Quantum bond vibrations in a C₁₉H₁₃⁻ skeleton with one four-membered ring, one six-membered ring, one seven-membered ring and one eight-membered ring

In a Su–Schrieffer–Heeger model without Coulomb terms, 20 π electrons in all, each of spin ½, move on 19 carbon atoms, bonded along 1–2–3–4–5–6–7–8–9–10–11–12–1, 3–10, 6–17–16–15–14–13–7, 15–19–18–16. The one-electron matrix h has −t on each of the 22 bonds, and each t is the coordinate of its own untruncated oscillator, with the potential (t − 1)²/κ and the quantum ω. In units of an unstrained bond's hopping, κ = 0.5 and ω = 0.05. Enclose the ground energy E, counted from the free oscillators' zero-point energy.

Bounds are rounded outwards (lower ones down, upper ones up), and both terms of a bond's energy are rounded so as to lower it. The tables' gaps come from the printed numbers.

At t = 1, det(x + h) = x(x¹⁸ − 22x¹⁶ + 198x¹⁴ − 945x¹² − 2x¹¹ + 2599x¹⁰ + 20x⁹ − 4199x⁸ − 66x⁷ + 3887x⁶ + 88x⁵ − 1906x⁴ − 42x³ + 413x² + 4x − 23). The occupied Hückel levels are −2.426, −2.256, −1.933, −1.606, −1.350, −1.274, −0.893, −0.633, −0.283, 0, which before rounding give −25.307. A Lewis structure that doubles 1–12, 3–4, 5–6, 7–13, 8–9, 10–11, 14–15, 16–17, 18–19, at t = 1.5, gives E ≤ −9·2.5 = −22.5.

At any geometry the electrons' energy is at least −tr|X| + μ, with X = h − μ, and tr|X| ≤ tr(A + XA⁻¹X)/2 for every matrix A > 0. That is quadratic in the t's, so H lies above a set of softened harmonic oscillators. For μ = 0 and a diagonal A, each atom adds −A/2. A bond gains −ct², with c the mean of 1/A on its two atoms, and its ground energy is −c/(1 − κc) + (ω/2)(√(1 − κc) − 1).
A = 2, as in McClelland's bound, gives E ≥ −19·1 − 22(0.6667 + 0.0034) = −33.7422. Better, take A = 1.9 on the 13 atoms with two bonds and 2.3 on the six atoms with three bonds:
seven bonds of type 2–2: c = 10/19, 1 − κc = 14/19, energy −0.7143 − 0.0036
twelve bonds of type 2–3: c = 210/437, 1 − κc = 332/437, energy −0.6326 − 0.0033
three bonds of type 3–3: c = 10/23, 1 − κc = 18/23, energy −0.5556 − 0.0029
So E ≥ −(13·1.9 + 6·2.3)/2 − 7·0.7179 − 12·0.6359 − 3·0.5585 = −33.5816.

From above, relaxing the bonds to t = 1 + κp, with p the bond order, moves the levels to −3.08, −2.89, −2.45, −2.11, −1.76, −1.68, −1.20, −0.86, −0.44, −0.04, at an elastic cost of 3.877. From the unrounded levels, that determinant gives E ≤ −29.143, and mixing in states with one phonon and one electron–hole pair gives E ≤ −29.176 (40 ms). The unrounded levels' HOMO–LUMO gap goes from 0.289 to 0.517. The tables give upper minus lower bound relative to the upper bound's gain over Hückel, here 3.869. The choice A = |X|, with μ at the Fermi level, makes the inequality exact at one geometry. At the relaxed one its diagonal is 1.76, 1.71, 2.01, 1.63, 1.68, 1.93, 1.96, 1.67, 1.65, 2.00, 1.72, 1.75, 1.63, 1.71, 1.85, 1.86, 1.67, 1.53, 1.53. The first two rows are worked above, and the last bound is a separate certificate with a full matrix A.
A | E ≥ | gap
a number | −33.7422 | 118%
by number of bonds | −33.5816 | 114%
|X| with every t ≈ 1.29 | no bound: the oscillators are unstable | undefined
|X| at the relaxed geometry | no bound: the oscillators are unstable | undefined
optimized (40 ms) | −29.307 | 3.4%

The optimized A leaves frequencies of 0.30 to 0.89 times ω. Against the determinant it loses 0.164, 4.1% of that in the potential's minimum and 95.9% in zero-point energy, while the phonon admixture gains 0.033. Uncertified:
bonds | Hückel p | relaxed t | mean t in the lower bound
1–2 | 0.67 | 1.33 | 1.34
1–12 | 0.64 | 1.33 | 1.32
2–3 | 0.60 | 1.31 | 1.31
3–4 | 0.46 | 1.20 | 1.21
3–10 | 0.52 | 1.28 | 1.27
4–5 | 0.74 | 1.40 | 1.39
5–6 | 0.51 | 1.23 | 1.24
6–7 | 0.46 | 1.24 | 1.23
6–17 | 0.56 | 1.28 | 1.28
7–8 | 0.45 | 1.20 | 1.21
7–13 | 0.65 | 1.34 | 1.33
8–9 | 0.79 | 1.42 | 1.41
9–10 | 0.44 | 1.19 | 1.20
10–11 | 0.62 | 1.32 | 1.31
11–12 | 0.67 | 1.33 | 1.33
13–14 | 0.58 | 1.28 | 1.29
14–15 | 0.70 | 1.36 | 1.35
15–16 | 0.25 | 1.08 | 1.10
15–19 | 0.51 | 1.27 | 1.26
16–17 | 0.69 | 1.35 | 1.35
16–18 | 0.52 | 1.28 | 1.26
18–19 | 0.61 | 1.31 | 1.32

one change | range of relaxed t | E ≥, relaxed A | E ≥, optimized A | E ≤ | gap
ω = 0.03 | as above | unstable | −29.243 | −29.163 | 2.1%
ω = 0.3 | as above | unstable | −30.004 | −29.312 | 17%
ω = 0.5 | as above | unstable | −30.494 | −29.398 | 27%
ω = 1 | as above | unstable | −31.597 | −29.562 | 48%
κ = 0.1 | 1.02 to 1.08 | −26.108 | −26.107 | −26.076 | 4.0%
κ = 0.2 | 1.04 to 1.16 | −26.908 | −26.906 | −26.848 | 3.8%
κ = 0.3 | 1.06 to 1.25 | −27.709 | −27.706 | −27.621 | 3.7%
κ = 1.2 | 1.05 to 2.07 | unstable | −35.020 | −34.696 | 3.5%
κ = 1.5 | 1.01 to 2.36 | unstable | −37.525 | −37.095 | 3.6%